Onsager's lower bound for Bi⁵³⁺

Bi⁵³⁺ (zinc-like bismuth) has 30 electrons and a fixed nucleus, with H = Σᵢ(−½∇ᵢ² − 83/rᵢ) + W (continuum, nonrelativistic, atomic units), where W sums 1/rᵢⱼ over 435 pairs. Bound its lowest energy E by replacing W with a one-electron potential.

Bounds are rounded outwards (lower ones down, upper ones up). Gaps and percentages come from the printed numbers.

The Hartree–Fock determinant [Ar] 3d¹⁰ 4s² ¹S gives E ≤ −17951. Its repulsion, 2910, is a spherical Hartree energy of 3166 less X = 256 for exchange and self-interaction. Dropping W leaves hydrogenic shells with 2, 8, 18 and 2 electrons, so E ≥ −83²(2/2 + 8/8 + 18/18 + 2/32) ≥ −21098.

Smear each electron into a unit cloud ∝ exp(−|x − xᵢ|²/s²). By Newton's theorem two clouds repel by at most 1/rᵢⱼ, and the 30 clouds minus any screening charge σ have positive Coulomb energy, a square that we drop. If σ is a sum of Gaussians with charges q and radii a,

W ≥ Σᵢu(rᵢ) − D,  u(r) = Σq erf(r/√(a² + s²))/r − 1/(√(2π)s),  D = ΣΣqq′/√(π(a² + a′²)).

The electrons are now independent, so E is at least the sum of the 30 lowest levels of −½∇² − 83/r + u, less D. One Gaussian, with q = 28, a = 0.11 and s = 0.036, makes u = 28 erf(r/√0.013396)/r − 1/(0.036√(2π)) and D = 28²/(0.11√(2π)) ≤ 2843.38. Sturm counts bound the levels from below, per electron: 1s² −3185.51, 2s² −634.21, 2p⁶ −625.18, 3s² −232.80, 3p⁶ −224.94, 3d¹⁰ −206.53, 4s² −126.10, so E ≥ −15523.26 − 2843.38 ≥ −18367.

Mean radii run from 0.018 to 0.36, so let each electron take, at each r, the allowed s that makes u largest. Each row refits the parameters (the first four rows start from the later ones), and its gap is measured from −17951.

Gaussians in σ | total charge | allowed widths | E ≥ | gap | gap/X | seconds
1 | 28 | 0.036 | −18367 | 416 | 1.63 | 0.5
4 | 30.1 | 0.033 | −18316 | 365 | 1.43 | 0.3
4 | 29.96 | 0.022, 0.053 | −18233 | 282 | 1.10 | 0.5
4 | 29.9 | 0.018, 0.033, 0.064 | −18214 | 263 | 1.03 | 0.6
1 | 26.6 | all | −18291 | 340 | 1.33 | 0.3
2 | 28.9 | all | −18195 | 244 | 0.953 | 0.4
3 | 29.4 | all | −18189 | 238 | 0.930 | 1
4 | 29.9 | all | −18188 | 237 | 0.926 | 2

Of the first row's gap, more Gaussians alone remove 12%, free widths alone 18%, and both 43%.

With the single width 0.033, (q, a) = (1.2, 0.034), (5.8, 0.054), (17.3, 0.13), (5.8, 0.23) gives D ≤ 2966.94 and, per electron, the lower bounds 1s² −3157.24, 2s² −626.92, 2p⁶ −613.79, 3s² −230.22, 3p⁶ −222.47, 3d¹⁰ −205.71, 4s² −122.39, so E ≥ −15348.20 − 2966.94 ≥ −18316.

The last row's (q, a) = (1.7, 0.018), (5.7, 0.05), (16.8, 0.13), (5.7, 0.26) gives D ≤ 3018.50 (the unrounded sum of self-energies near 64.1, 259, 866, 49.9 and cross terms near 206, 246, 42.0, 776, 138, 372). At a few radii, with one term for each Gaussian and the smeared electron's self-energy last, adding the terms as rounded:

r | best s | u(r) | screened charge 83 − ru
0.01 | 0.013 | 81 + 123 + 145 + 25 − 31 = 343 | 79.6
0.02 | 0.015 | 66 + 117 + 144 + 25 − 27 = 325 | 76.5
0.05 | 0.024 | 33.4 + 90.9 + 136.8 + 24.3 − 16.6 = 268.8 | 69.6
0.1 | 0.039 | 17.0 + 55.5 + 118.0 + 23.3 − 10.2 = 203.6 | 62.6
0.2 | 0.070 | 8.5 + 28.5 + 79.3 + 20.1 − 5.7 = 130.7 | 56.9
0.5 | 0.21 | 3.40 + 11.39 + 33.46 + 11.01 − 1.90 = 57.36 | 54.3
1 | 0.46 | 1.70 + 5.69 + 16.75 + 5.66 − 0.87 = 28.93 | 54.1

Its lowest levels, beside those of the bare nucleus:

subshell | electrons | −83²/2n² | level ≥ | running sum
1s | 2 | −3445 | −3117.11 | −6234.22
2s | 2 | −861 | −622.36 | −7478.94
2p | 6 | −861 | −605.92 | −11114.46
3s | 2 | −383 | −227.46 | −11569.38
3p | 6 | −383 | −219.68 | −12887.46
3d | 10 | −383 | −205.12 | −14938.66
4s | 2 | −215 | −115.41 | −15169.48

So E ≥ −15169.48 − 3018.50 ≥ −18188, and the gap of 237 is 1.3% of the upper bound's size and 8.1% of the repulsion. Deleting each Gaussian in turn, without refitting, costs 61, 283, 908 and 52.

Evaluating each step in the determinant splits the gap (uncertified):

source | first row | last row
smearing | 200.9 | 106.2
square: clouds about their mean | 161.9 | 129.2
square: that mean minus σ | 46.5 | 0.1
the rest: orbital relaxation, mesh and rounding | 6.7 | 1.5

The hole energy, u minus the potential of σ, stands in for exchange. Per electron:

orbital | ⟨r⟩ | s there | exchange | hole energy | ratio
1s | 0.018 | 0.014 | −29.1 | −43.8 | 1.5
2s | 0.076 | 0.032 | −11.9 | −20.6 | 1.7
2p | 0.065 | 0.028 | −11.8 | −23.0 | 1.9
3s | 0.19 | 0.066 | −5.76 | −10.4 | 1.8
3p | 0.18 | 0.063 | −5.57 | −11.1 | 2.0
3d | 0.15 | 0.053 | −5.42 | −11.8 | 2.2
4s | 0.36 | 0.14 | −1.87 | −5.07 | 2.7

Summed over the determinant's electrons, hole energies overshoot exchange by 29, 85, 106 and 6.4 in shells n = 1, 2, 3 and 4. The gap is 2.1 times the 4s orbital's binding energy, 113.